Thermal correlation of the spin-½ XY model on the two-leg ladder at T = 6

The infinite two-leg ladder has sites A and B in each cell (x). With a bare letter meaning cell 0, the bonds of type 1 are the translates of A–A(1) and B–B(1); those of type 2 are the translates of A–B. Each site has Pauli matrices X, Y, Z, and H is the sum of −XᵢXⱼ − YᵢYⱼ over bonds of type 1 and (1/2) XᵢXⱼ + (1/2) YᵢYⱼ over bonds of type 2. Bound ⟨X₁X₂⟩, where spin 1 is on A and spin 2 is on A(1), in any equilibrium state at temperature T = 6 that has all of H's symmetries.

Bounds are rounded outwards (lower ones down, upper ones up), unless marked "about". Gaps come from the printed numbers.

In equilibrium no local operator a can lower the free energy, which gives the energy–entropy balance ⟨a†[H,a]⟩/T ≥ ⟨a†a⟩ ln(⟨a†a⟩/⟨aa†⟩). The right side is convex, and so at least its tangent (1 + t)⟨a†a⟩ − c⟨aa†⟩ whenever c ≥ eᵗ.

Number the nearby sites 3 = A(−1), 4 = B, 5 = A(2), 6 = B(1). Then [H, X₁] = 2iZ₁Y₂ + 2iZ₁Y₃ − iZ₁Y₄ and [H, Z₁] = 2iY₁X₂ + 2iY₁X₃ − 2iX₁Y₂ − 2iX₁Y₃ − iY₁X₄ + iX₁Y₄, and so on. Symmetry, with complex conjugation, reduces the averages needed below to m₁ = ⟨X₁X₂⟩, m₂ = ⟨Z₁Z₂⟩, m₃ = ⟨X₁X₄⟩, m₄ = ⟨X₂X₃⟩ and m₅ = ⟨X₂X₄⟩. Each inequality is scaled to whole numbers.

For a lower bound:
a = X₁X₂ + Y₁Y₂ − Z₁Z₂ has ⟨a†a⟩ = 3 + 4m₁ − 2m₂, ⟨aa†⟩ = 3 + 4m₁ − 2m₂ and ⟨a†[H,a]⟩ = 16m₁ − 8m₃ + 16m₄ − 8m₅, and with t = 0, c = 1 gives 2m₁ − m₃ + 2m₄ − m₅ ≥ 0.
a = X₂ + X₁ − iY₁Z₂ − iZ₁Y₂ has ⟨a†a⟩ = 4 + 4m₂, ⟨aa†⟩ = 4 + 8m₁ − 4m₂ and ⟨a†[H,a]⟩ = −8 + 16m₁ − 8m₂ − 8m₃, and with t = 0, c = 1 gives −1 + 8m₁ − 7m₂ − m₃ ≥ 0.
a = Z₂ − iX₁Y₂ + iY₁X₂ − Z₁ has ⟨a†a⟩ = 4 − 8m₁ − 4m₂, ⟨aa†⟩ = 4 + 8m₁ − 4m₂ and ⟨a†[H,a]⟩ = −16 + 48m₁ + 16m₂ − 8m₃ − 16m₄ + 8m₅, and with t = 0, c = 1 gives −2 + 18m₁ + 2m₂ − m₃ − 2m₄ + m₅ ≥ 0.
Added with weights 4, 1, 4, these make −9 + 88m₁ + m₂ − 9m₃ ≥ 0. As no m exceeds 1 in size, m₁ ≥ −1/88, about −0.011.

For an upper bound:
a = X₁X₂ + Y₁Y₂ + Z₁Z₂ has ⟨a†a⟩ = 3 − 4m₁ − 2m₂, ⟨aa†⟩ = 3 − 4m₁ − 2m₂ and ⟨a†[H,a]⟩ = 16m₁ − 8m₃ − 16m₄ + 8m₅, and with t = 0, c = 1 gives 2m₁ − m₃ − 2m₄ + m₅ ≥ 0.
a = X₂ + X₁ + iY₁Z₂ + iZ₁Y₂ has ⟨a†a⟩ = 4 + 8m₁ − 4m₂, ⟨aa†⟩ = 4 + 4m₂ and ⟨a†[H,a]⟩ = 8 + 32m₁ − 8m₂ − 8m₃ + 16m₄ − 8m₅, and with t = 1, c = 11/4 gives 13 − 32m₁ + 53m₂ − 4m₃ + 8m₄ − 4m₅ ≥ 0.
a = Z₂ + iX₁Y₂ − iY₁X₂ − Z₁ has ⟨a†a⟩ = 4 + 8m₁ − 4m₂, ⟨aa†⟩ = 4 − 8m₁ − 4m₂ and ⟨a†[H,a]⟩ = 16 + 48m₁ − 16m₂ − 8m₃ + 16m₄ − 8m₅, and with t = 3/2, c = 9/2 gives 8 − 36m₁ − 8m₂ − m₃ + 2m₄ − m₅ ≥ 0.
Added with weights 11, 1, 7, these make 69 − 262m₁ − 3m₂ − 22m₃ ≥ 0. As no m exceeds 1 in size, m₁ ≤ 47/131, about 0.359.

Imposing this for every a on k connected sites, at 12 equally spaced t up to ±0.6875, with stationarity and positive density matrices on k + 1 sites, is a semidefinite program. Gaps are relative to a 14-site cluster's uncertified 0.16.
k | shapes of k sites | unknown averages | m₁ ≥ | m₁ ≤ | gap | time
1 | 1 | 4 | −0.252 | 1.000 | 783% | 0.2 s
2 | 2 | 8 | 0.098 | 0.260 | 101% | 0.1 s
3 | 2 | 57 | 0.127 | 0.217 | 56% | 0.9 s

At k = 3, the range is [−0.708, 0.708] without the balance inequalities, [0.125, 0.592] with only the negative t, [0.106, 0.218] with only the positive t, and [0.125, 0.225] with four t up to ±0.5625. Leaving out stationarity changes neither end by as much as 0.001. At other temperatures, with the t spaced to suit, it is [0.039, 0.044] at T = 24, [0.074, 0.093] at T = 12, [0.179, 0.506] at T = 3 and [0.190, 0.690] at T = 3/2.